A Delsarte–Yudin test of the mirrors of the reflection group G(3, 3, 4) as a ground state of exp(−2r²) on ℂP³

N = 18 pure states of a system with 4 levels act as classical particles. Unit vectors x and y have the distance r = √(1 − |⟨x,y⟩|²). The energy E sums exp(−2r²) over all 153 pairs, and E₀ is its minimum. The candidate is the states (|i⟩ − ω|j⟩)/√2 with i < j and ω³ = 1.

Bounds are rounded outwards (lower ones down, upper ones up). Unlike other decimals, differences from a bound (also as percentages) use its printed value.

On the same two levels, the other phases give |1 + ω|²/4 = 1/4, 1/4. The 12 states that share one level give 1/4, and the rest are orthogonal.

With t = |⟨x,y⟩|², a pair has f(t) = exp(2t − 2). The zonal polynomials of ℂP³ are P₁ = (4t − 1)/3, P₂ = (15t² − 10t + 1)/6, P₃ = (56t³ − 63t² + 18t − 1)/10, … Decimals are calculated from unrounded values, and then rounded.
t | partners n | f | P₁ | P₂ | P₃
0 | 3 | 0.135335 | −1/3 | 1/6 | −1/10
1/4 | 14 | 0.22313 | 0 | −3/32 | 7/160
So E/N = ½ Σ n f = 1.76491. The candidate's structure factors S_k = 1 + Σ n P_k are S₁ = 0, S₂ = 3/16, S₃ = 21/16, so it's a 1-design. Any configuration's S_k are sums of squares, and for h = Σ c_k P_k,
2E/N = 18c₀ − h(1) + Σ n (f − h) + Σ_(k≥1) c_k S_k.
A bound needs h ≤ f and c₁, c₂, … ≥ 0.

Interpolating f at its own 0, 1/4, 1/4 gives Newton coefficients 0.135335, 0.35118, 0.380323, and h = 0.237392 + 0.382236 P₁ + 0.152129 P₂. It proves E₀/N ≥ 1.7506, and misses the candidate by (c₂S₂)/2 ≈ 0.0143.

In an ideal 2-design, the 17 partners would have Σt = 7/2, Σt² = 4/5. Radau quadrature puts them at 0 and the root of 35t − 8, with weights 1.69, 15.31. The divided differences of f at 0, 8/35, 8/35 are
order 0: 0.135335, 0.213769, 0.213769
order 1: 0.34315, 0.427539
order 2: 0.369204
Newton's products expand as
t = 1/4 + (3/4) P₁
t(t − 8/35) = 3/70 + (23/70) P₁ + (2/5) P₂
So h = 0.236946 + 0.378672 P₁ + 0.147681 P₂. The slack f − h = t(t − 8/35)² f⁽³⁾(ξ)/6 is nonnegative, like every derivative of f. Hence E₀/N ≥ (18c₀ − h(1))/2 ≈ (18 × 0.236946 − 0.763299)/2, and
1.7508 ≤ E₀/N ≤ 1.7650.

These bounds differ by 0.0142, which is 4.8% of the 0.296 saved over random positions. Of the slack, 1.5% comes from t = 1/4 and 98.5% from S₂. The candidate is not a ground state: numerical descent reaches a verified E/N ≤ 1.7522, which is below the candidate's E/N by 0.0127, or 89% of the gap. So 1.7508 ≤ E₀/N ≤ 1.7522.

Lower degrees give 1.736 (degree 1, contacts at 0.206).